Lower bounds from spin-reflection positivity for an 11-site piece of the square lattice in the Hubbard model

The sites, with one orbital each, lie on a square grid:

 1   2   3   4
 5   6   7   8   9
            10  11

The 14 nearest-neighbour bonds are 1–2–3–4, 5–6–7–8–9, 10–11, 1–5, 2–6, 3–7, 4–8, 8–10 and 9–11. The Hamiltonian is H = −Σ tᵢⱼhᵢⱼ + U Σ nᵢ↑nᵢ↓, where hᵢⱼ = Σσ (c†ᵢσ cⱼσ + h.c.) hops along a bond. The hopping tᵢⱼ is 0.3 on 2–3, and 1 on the other bonds, with U = 4.

E(M) is the lowest energy of this finite lattice model with 11 electrons and Sᶻ = M, that is, with total spin at least M. We certify these energies and the spin gap.

Bounds are rounded outwards (lower ones down, upper ones up), unless marked ≈. Differences and percentages come from the printed numbers, and errors marked < are rounded up.

Sites 2, 4, 5, 7, 9 and 10 form one sublattice, against five in the other, and we start from half the difference, M = 1/2. Exchange particles and holes for the down spins, with a sign on one sublattice. A state becomes a 462×462 matrix W, indexed by the occupations a of six up electrons and b of six down holes. H acts as L(W) = TW + WT + D∘W, where T is the spinless hopping, ∘ multiplies entries, and D(a, b) = 24 − 4a·b. The cross term is minus a Gram matrix.

Replacing a Hermitian W by |W| can't raise that term and changes no other, so some lowest state has W₀ ⪰ 0 (Lieb). If W ≻ 0 and L(W) ⪰ eW, then E(1/2) tr(W₀W) = tr(W₀L(W)) ≥ e tr(W₀W). This matrix form of Barta's bound needs only 462×462 factorizations for 213,444 amplitudes. The one-electron levels are ±2.599, ±2.052, ±1.371, ±0.482, ±0.120 and 0. W = 1 has L(W) = 2T, so the lowest six give e ≈ 2×(−6.624) = −13.248. The best determinant found gives −5.65348 and a converged Lanczos vector −6.46810. Errors below are measured from the latter, as shares of the correlation energy between the two, 0.81462.

The matrix exp(−βT) is a projected spin-density-wave state, and multiplying its entries by exp(−gD), a Gutzwiller factor, keeps it positive. With tr W² = 1 and δ = 10⁻⁷ added to the diagonal, the largest e and the Rayleigh quotient bracket E(1/2) (a dash is below −100):

β | g = 0 | g = 0.05 | g = 0.1 | g = 0.2 | g = 0.3
0.3 | [−8.2, −5.3] | [−8.8, −4.8] | [−9.3, −4.3] | [−10.4, −3.2] | [−11.2, −2.2]
0.5 | [−23, −5.88] | [−8.2, −5.89] | [−7.9, −5.60] | [−9.1, −4.5] | [−10.2, −3.4]
0.7 | [−72, −5.61] | [−18, −6.06] | [−7.38, −6.10] | [−8.3, −5.3] | [−9.5, −4.1]
1.5 | [–, −4.2] | [−45, −5.3] | [−16.1, −6.00] | [−8.5, −6.15] | [−8.9, −5.2]
3 | [–, −3.4] | [−57, −4.7] | [−26, −5.56] | [−15.5, −6.06] | [−13.1, −5.3]
10 | [–, −2.9] | [–, −4.1] | [−60, −4.9] | [−36, −5.64] | [−28, −5.1]

The best lower bound here, at β = 0.7 and g = 0.1, errs by 112%, and the best upper bound, at β = 1.5 and g = 0.2, by 39%. Lanczos vectors grown from W = 1 needn't be positive, so δ is tuned for their lower bounds.

steps | least eigenvalue of W | δ | E(1/2) ≥ | error | E(1/2) ≤ | error
4 | −0.01 | 0.03 | −8.13 | 204% | −5.779 | 85%
8 | −0.006 | 0.03 | −7.78 | 161% | −6.331 | 17%
12 | −0.009 | 0.1 | −9.60 | 384% | −6.427 | 5.0%
16 | −0.001 | 0.01 | −8.79 | 285% | −6.453 | 1.9%
24 | −8×10⁻⁴ | 0.01 | −8.58 | 259% | −6.46720 | 0.11%
32 | −10⁻⁶ | 10⁻⁴ | −6.64 | 21% | −6.46805 | 0.0061%
48 | 3×10⁻⁶ | 10⁻⁴ | −6.62 | 19% | −6.46810 | <0.002%

After 124 Lanczos steps, W's eigenvalues begin 0.612, 0.384, 0.234, 0.213 and 0.184. With δ = 10⁻⁹ it proves −6.46811 ≤ E(1/2) ≤ −6.46810, in 1.0 s. Other sectors go the same way.

M | size of W | free electrons | E(M) ≥ | E(M) ≤ | E(M) − E(M − 1)
1/2 | 462 | −13.248 | −6.4682 | −6.4681 | –
3/2 | 330 | −13.008 | −6.1940 | −6.1939 | [0.2741, 0.2743]
5/2 | 165 | −12.044 | −5.6334 | −5.6333 | [0.5605, 0.5607]
7/2 | 55 | −9.302 | −4.4256 | −4.4255 | [1.2077, 1.2079]
9/2 | 11 | −5.198 | −2.4882 | −2.4881 | [1.9373, 1.9375]
11/2 | 1 | 0.000 | 0.0000 | 0.0000 | [2.4881, 2.4882]

So the ground state is a doublet, and the lowest state of higher spin is 0.2741 to 0.2743 above it, against 0.240 for free electrons.